Bounds without integrals for a hindered plane rotor

(a) A plane rotor has H = −d²/dθ² + V with V = −(1/4) cos θ + (1/2) cos 3θ, on 2π-periodic functions and in units of its rotational constant. E₀ is its lowest energy. Enclose E₀ between the extremes of local energies.
(b) As in (a), with V = −(1/2) cos θ + (1/2) cos 3θ.
(c) As in (a), with V = −2 cos θ + (1/2) cos 3θ.

Bounds are rounded outwards (lower ones down, upper ones up). Gaps and percentages come from the rounded numbers as printed.

(a) The ground state has no node, so work among states even in θ. With c = cos θ ∈ [−1, 1], V = 2c³ − 7c/4.

The positive function φ = exp(−∫W dθ) has the local energy U = Hφ/φ = V + W′ − W². Barta's inequality gives E₀ ≥ inf U. If φ has finite energy, its energy is an average of U, so E₀ ≤ sup U too.

With W = (bc² + a) sin θ, U = b²c⁶ + (2ab − b²)c⁴ + (3b + 2)c³ + (a² − 2ab)c² + (a − 2b − 7/4)c − a², and inf U is largest near a = 0.308 and b = −0.656. For W = (3/10 − 5c²/8) sin θ,
  W′ = 31c/20 − 15c³/8 and W² = −25c⁶/64 + 49c⁴/64 − 93c²/200 + 9/100
  U = 25c⁶/64 − 49c⁴/64 + c³/8 + 93c²/200 − c/5 − 9/100
  U + 3/25 = (c − 1/5)²[(c − 9/10)²[(25/64)(c + 11/10)² + 1/128] + c²/32 + 13/600] + (1183/76800)(c − 61/65)² ≥ 0
so E₀ ≥ −3/25 = −0.12.

The same form can make sup U small instead. For W = (5/12 − 2c²/3) sin θ,
  W′ = 7c/4 − 2c³ and W² = −4c⁶/9 + c⁴ − 35c²/48 + 25/144
  U = 4c⁶/9 − c⁴ + 35c²/48 − 25/144
  −U = (4/9)(1 − c²)(c² − 5/8)² ≥ 0
so E₀ ≤ 0. Here φ is smooth and bounded.

So −0.120 ≤ E₀ ≤ 0.000, a gap of 20% of the zero-point energy (0.586). Numerically (uncertified) E₀ ≈ −0.0441. On the same scale the lower bound misses it by 13%, and the upper by 7.5%.

(b) With c = cos θ ∈ [−1, 1], V = 2c³ − 2c.

With W = (bc² + a) sin θ, U = b²c⁶ + (2ab − b²)c⁴ + (3b + 2)c³ + (a² − 2ab)c² + (a − 2b − 2)c − a², and inf U is largest near a = 0.425 and b = −0.638. For W = (2/5 − 3c²/5) sin θ,
  W′ = 8c/5 − 9c³/5 and W² = −9c⁶/25 + 21c⁴/25 − 16c²/25 + 4/25
  U = 9c⁶/25 − 21c⁴/25 + c³/5 + 16c²/25 − 2c/5 − 4/25
  U + 7/30 = (c − 1/3)²[(9/25)(c² + c/3 − 7/6)² + (2/25)(c − 1/6)² + 19/2100] + (1/70)(c − 10/9)² ≥ 0
so E₀ ≥ −7/30 > −0.234.

The same form can make sup U small instead. For W = (2/3 − 2c²/3) sin θ,
  W′ = 2c − 2c³ and W² = −4c⁶/9 + 4c⁴/3 − 4c²/3 + 4/9
  U = 4c⁶/9 − 4c⁴/3 + 4c²/3 − 4/9
  −U = (4/9)(1 − c²)(1 − c²)² ≥ 0
so E₀ ≤ 0. Here φ is smooth and bounded.

So −0.234 ≤ E₀ ≤ 0.000, a gap of 36% of the zero-point energy (0.645). Numerically (uncertified) E₀ ≈ −0.1253. On the same scale the lower bound misses it by 17%, and the upper by 19%.

(c) With c = cos θ ∈ [−1, 1], V = 2c³ − 7c/2.

With W = (bc + a) sin θ, U = b²c⁴ + (2ab + 2)c³ + (a² − b² + 2b)c² + (−2ab + a − 7/2)c − a² − b, and inf U is largest near a = 1.34 and b = −0.860. For W = (4/3 − 5c/6) sin θ,
  W′ = −5c²/3 + 4c/3 + 5/6 and W² = −25c⁴/36 + 20c³/9 − 13c²/12 − 20c/9 + 16/9
  U = 25c⁴/36 − 2c³/9 − 7c²/12 + c/18 − 17/18
  U + 111/100 = (25/36)(c² − 4c/25 − 9/20)² + (43/1800)(c − 40/43)² + 293/68800 ≥ 0
so E₀ ≥ −111/100 = −1.11.

The same form can make sup U small instead. For W = (3/2 − c) sin θ,
  W′ = −2c² + 3c/2 + 1 and W² = −c⁴ + 3c³ − 5c²/4 − 3c + 9/4
  U = c⁴ − c³ − 3c²/4 + c − 5/4
  −1 − U = −c⁴ + c³ + 3c²/4 − c + 1/4 = (c + 1)(1 − c)(c − 1/2)² ≥ 0
so E₀ ≤ −1. Here φ is smooth and bounded.

So −1.110 ≤ E₀ ≤ −1.000, a gap of 15% of the zero-point energy (0.738). Numerically (uncertified) E₀ ≈ −1.0438. On the same scale the lower bound misses it by 9.0%, and the upper by 5.9%.